Young-diagram inequalities for an SU(3) strip with four sites and one heptagon per cell

For each n ∈ ℤ, the sites aₙ, bₙ, cₙ and dₙ have three states (colours), P swaps two sites, and

H = Σₙ [2 [P(aₙ, bₙ) + P(bₙ, cₙ) + P(cₙ, cₙ₊₁)] + P(aₙ, dₙ) + P(dₙ, aₙ₊₁)].

Bound the ground-state energy per cell, e, in exact rationals.

Bounds and percentage ranges are rounded outwards (lower ends down, upper ends up), but values after ≈ are rounded to the nearest. The gap and percentages come from the printed bounds.

Averaged over n, let x = ⟨P(aₙ, bₙ)⟩, y = ⟨P(aₙ, dₙ) + P(dₙ, aₙ₊₁)⟩/2, z = ⟨P(bₙ, cₙ)⟩ and u = ⟨P(cₙ, cₙ₊₁)⟩, so that e = 2x + 2y + 2z + 2u. A block here is two groups of sites, with one coupling inside each and one between them. The sum P(A) of all swaps in a group equals Σ(column − row) over the boxes of its Young diagram, which has at most three rows and is written by row lengths. The swaps across are P(A; B) = P(A ∪ B) − P(A) − P(B), and α⊗β → γ gives the diagrams of A, B and A ∪ B. A block's lowest level, averaged over its images under the lattice's symmetries, is a linear inequality on the means, and a linear program combines these.

Single bonds give x ≥ −1, y ≥ −1, z ≥ −1 and u ≥ −1, so e ≥ −2 − 2 − 2 − 2 = −8. Such blocks of three gain nothing in x, y, z and u alone.

Blocks of four sites:
- P(d₁, b₂, d₂; a₂) is least for [21]⊗[1] → [211], at −2 − 0 = −2, so x + 2y ≥ −2 (the last optimum had −3).
- P(c₁, b₂, c₃; c₂) is least for [21]⊗[1] → [211], at −2 − 0 = −2, so z + 2u ≥ −2 (was −3).
Then e = x + (x + 2y) + z + (z + 2u) ≥ −1 − 2 − 1 − 2 = −6. An optimal point is x = −1, y = −1/2, z = −1, u = −1/2. Such blocks of five or six gain nothing in x, y, z and u alone.

Bring in the uncoupled p = ⟨P(aₙ, cₙ)⟩, which must cancel in the end:
- P(d₁, b₂, c₂, d₂; a₂) is least for [22]⊗[1] → [221], at −2 − 0 = −2, tied with [31]⊗[1] → [311], so x + 2y + p ≥ −2.
- 2P(a₁, c₁; b₁) − P(a₁, c₁) is least for [11]⊗[1] → [111], at 2(−3 + 1) − (−1) = −3, tied with [2]⊗[1] → [21], so 2x + 2z − p ≥ −3.
Then e = (1/2)(x + 2y) + (1/2)(x + 2y + p) + (1/2)(2x + 2z − p) + (z + 2u) ≥ −1 − 1 − 3/2 − 2 = −11/2 = −5.5. An optimal point is x = −1/2, y = −3/4, z = −1, u = −1/2, p = 0.

All two-group blocks of up to six among nine consecutive sites (ordered a₁, b₁, c₁, d₁, a₂, …), with 23 unknowns, give e ≥ −5.4644 from 16 inequalities, a separate certificate that is not printed. The uncoupled p was picked with hindsight, by trying subsets of the means in this program's certificate.

From above, take products of antisymmetrized blocks. A swap is −1 inside one, and between blocks its mean is the chance of equal colours. Periods of 1, 2 and 3 cells were searched.
- Single sites, repeated every two cells: give colour 1 to a₁, c₁, a₂, colour 2 to b₁, d₁, b₂, d₂ and colour 3 to c₂. Then x = 0, y = 0, z = 0 and u = 0, so e ≤ 0.
- Pairs, repeated every two cells: antisymmetrize a₁b₁ in colours {1, 2}, c₁c₂ in colours {1, 3} and a₂b₂ in colours {1, 2}; give colour 3 to d₁, d₂. Then x = −1, y = 0, z = 1/4 and u = (−1 + 1/2)/2 = −1/4, so e ≤ −2.
- Up to three sites, repeated every three cells: antisymmetrize a₁b₁c₁ in a singlet, d₁a₂b₂ in a singlet, c₂b₃c₃ in a singlet and d₂a₃d₃ in a singlet. Then x = (−2×1 + 1/3)/3 = −5/9, y = (−3×1 + 3×1/3)/6 = −1/3, z = (−2×1 + 1/3)/3 = −5/9 and u = (2×1/3 − 1)/3 = −1/9, so e ≤ −28/9 ≈ −3.1111.

Numerically, weighted clusters of 9 sites certify e ≥ −4.982 (0.3 s for the best cluster tried), and a matrix-product state of bond dimension 32 certifies e ≤ −4.258 (7 s). The gap between the rational bounds −5.4644 (from all two-group blocks) and −28/9 is 2.35, about 34% of the best upper bound's depth below the infinite-temperature energy of 8/3. By the numerical bounds, the rational lower bound's own error is 20 to 52% of that gap.

The matrix-product state has x = −0.797, y = −0.425, z = −0.474, u = −0.433 and p = 0.196 (uncertified).

With coupling J on the x, z and u bonds, e = Jx + 2y + Jz + Ju. Leaving out the uncoupled pairs, the inequalities above give:

J | optimal x, y, z, u | e ≥
0 to 1 | 0, −1, −1, −1/2 | −2 − (3/2)J
1 to 4 | −1, −1/2, −1, −1/2 | −1 − (5/2)J